Cluster expansion of a lattice gas on the stacked triangular lattice: how to share the energy among clusters

The infinite stacked triangular lattice consists of the integer points (x, y, z), with metric R² = x² + xy + y² + 2z². Each site has an occupation n = 0 or 1, and H = Σ V nᵢnⱼ + Σ W nᵢnⱼnₖ − Σ μ nᵢ, counting each pair once, with couplings labelled by symmetry class. W acts on every image of the equilateral triangle (0,0,0), (1,0,0), (0,1,0) (2 per site).

class | R² | example | pairs per site
1 | 1 | (0,0,0) to (1,0,0) | 3
2 | 2 | (0,0,0) to (0,0,1) | 1
3 | 3 | (0,0,0) to (1,0,1), Δz = ±1 | 6

Bound the ground-state energy per site, E₀, for (V₁, V₂, V₃, W, μ) = (8, 5, 5, −3, 14), (4, 2, 2, 1, 29) and (3, 1, −1, −1, 3).

With spatial averages θ = ⟨n⟩, P = ⟨nᵢnⱼ⟩ and T = ⟨nᵢnⱼnₖ⟩, the energy per site is E = 3V₁P₁ + V₂P₂ + 6V₃P₃ + 2WT − μθ. If a cluster's energy ε averages to E over its symmetry images, then E₀ ≥ min ε. Equal shares divide each coefficient by the number of such terms in the cluster. Optimized shares, from a linear program, move weight between terms that are congruent under the lattice's symmetries. Consistent marginals also allow differences of congruent products that are not in H, which average to zero too. Every bound is checked exactly on all states. The clusters need not be nested, and a site's letter also stands for its value.

sites | cluster | terms in θ, P₁, P₂, P₃, T | states up to symmetry
6 | a (0,0,0), b (1,0,0), c (0,1,0), d (0,0,1), e (1,0,1), f (0,1,1) | 6, 6, 3, 6, 2 | 13
9 | a (0,0,−1), b (0,−1,0), c (1,−1,0), d (−1,0,0), e (0,0,0), f (1,0,0), g (−1,1,0), k (0,1,0), l (0,0,1) | 9, 12, 2, 12, 6 | 78
10 | a (0,0,0), b (1,0,0), c (2,0,0), d (0,1,0), e (1,1,0), f (0,0,1), g (1,0,1), k (2,0,1), l (0,1,1), m (1,1,1) | 10, 14, 5, 14, 6 | 288
14 | a (1,0,0), b (2,0,0), c (0,1,0), d (1,1,0), e (2,1,0), f (0,2,0), g (1,2,0), k (1,0,1), l (2,0,1), m (0,1,1), o (1,1,1), p (2,1,1), r (0,2,1), s (1,2,1) | 14, 24, 7, 24, 12 | 904

The 6-site cluster can be checked by hand. The table below lists its states up to symmetry, with their sums of the terms in θ, P₁, P₂, P₃, T, and their energies.
For (8, 5, 5, −3, 14), equal shares for (θ, P₁, P₂, P₃, T) are (−7/3, 4, 5/3, 5, −3), which gives ε₁ ≥ −3.
For (4, 2, 2, 1, 29), equal shares are (−29/6, 2, 2/3, 2, 1), which gives ε₂ ≥ −10.
For (3, 1, −1, −1, 3), equal shares are (−1/2, 3/2, 1/3, −1, −1), which gives ε₃ ≥ −2.

abcdef | sums of its terms | 3ε₁ | 6ε₂ | 6ε₃
000000 | 0, 0, 0, 0, 0 | 0 | 0 | 0
000001 | 1, 0, 0, 0, 0 | −7 | −29 | −3
000011 | 2, 1, 0, 0, 0 | −2 | −46 | 3
000111 | 3, 3, 0, 0, 1 | 6 | −45 | 12
001001 | 2, 0, 1, 0, 0 | −9 | −54 | −4
001010 | 2, 0, 0, 1, 0 | 1 | −46 | −12
001011 | 3, 1, 1, 1, 0 | 11 | −59 | −4
001110 | 3, 1, 0, 2, 0 | 21 | −51 | −12
001111 | 4, 3, 1, 2, 1 | 34 | −46 | −1
011011 | 4, 2, 2, 2, 0 | 36 | −60 | −2
011101 | 4, 2, 1, 3, 0 | 46 | −52 | −10
011111 | 5, 4, 2, 4, 1 | 74 | −35 | −5
111111 | 6, 6, 3, 6, 2 | 117 | −6 | −6

For (8, 5, 5, −3, 14), take particles only where x − y ≡ 0 mod 3 (3-site cell, space group P6/mmm). Its moments (θ, P₁, P₂, P₃, T) are (1/3, 0, 1/3, 0, 0), so E₀ ≤ −3. The table gives a lowest state of each cluster under equal shares, and its lower bounds. Gaps, in brackets, are relative to the ordering energy (a uniformly random configuration’s energy minus this one’s), 7 + 3 = 10. Consistent marginals gain nothing over optimized shares on these clusters. An entry “same” repeats the bound to its left.

sites | lowest state | equal | optimized
6 | 001001 | −3 | same
9 | 001100010 | −14/3 (17%) | −7/2 (5.0%)
10 | 0011000110 | −18/5 (6.0%) | −3
14 | 01100010110001 | −27/7 (8.6%) | −3

So E₀ = −3. On 9 sites equal shares pick 001100010, which, averaged over the cluster's symmetries, gives ⟨b⟩ = 1/2 but ⟨a⟩ = 0, although these are congruent.

For (4, 2, 2, 1, 29), take vacancies only where x − y ≡ 0 mod 3 (3-site cell, space group P6/mmm). Its moments are (2/3, 1/3, 2/3, 1/3, 0), so E₀ ≤ −10. Gaps, in brackets, are relative to the ordering energy, −31/4 + 10 = 9/4. Consistent marginals gain nothing over optimized shares on these clusters.

sites | lowest state | equal | optimized
6 | 011011 | −10 | same
9 | 011101110 | −40/3 (148%) | −61/6 (7.4%)
10 | 1010110101 | −447/35 (123%) | −10
14 | 01100011110111 | −165/14 (79%) | −10

So E₀ = −10.

For (3, 1, −1, −1, 3), take particles only where x − y − z ≡ 0 mod 3 (3-site cell, space group R-3m). Its moments are (1/3, 0, 0, 1/6, 0), so E₀ ≤ −2. Gaps, in brackets, are relative to the ordering energy, −3/4 + 2 = 5/4. Consistent marginals gain nothing over optimized shares on these clusters.

sites | lowest state | equal | optimized
6 | 001010 | −2 | same
9 | 101100011 | −14/3 (213%) | −2
10 | 0011010001 | −87/35 (39%) | −2
14 | 01100011000110 | −39/14 (63%) | −2

So E₀ = −2. On 9 sites equal shares pick 101100011, which gives ⟨e⟩ = 0 but ⟨a⟩ = 1.

The linear programs for the two largest clusters took 0.1 s on 10 sites and 0.4 s on 14 sites.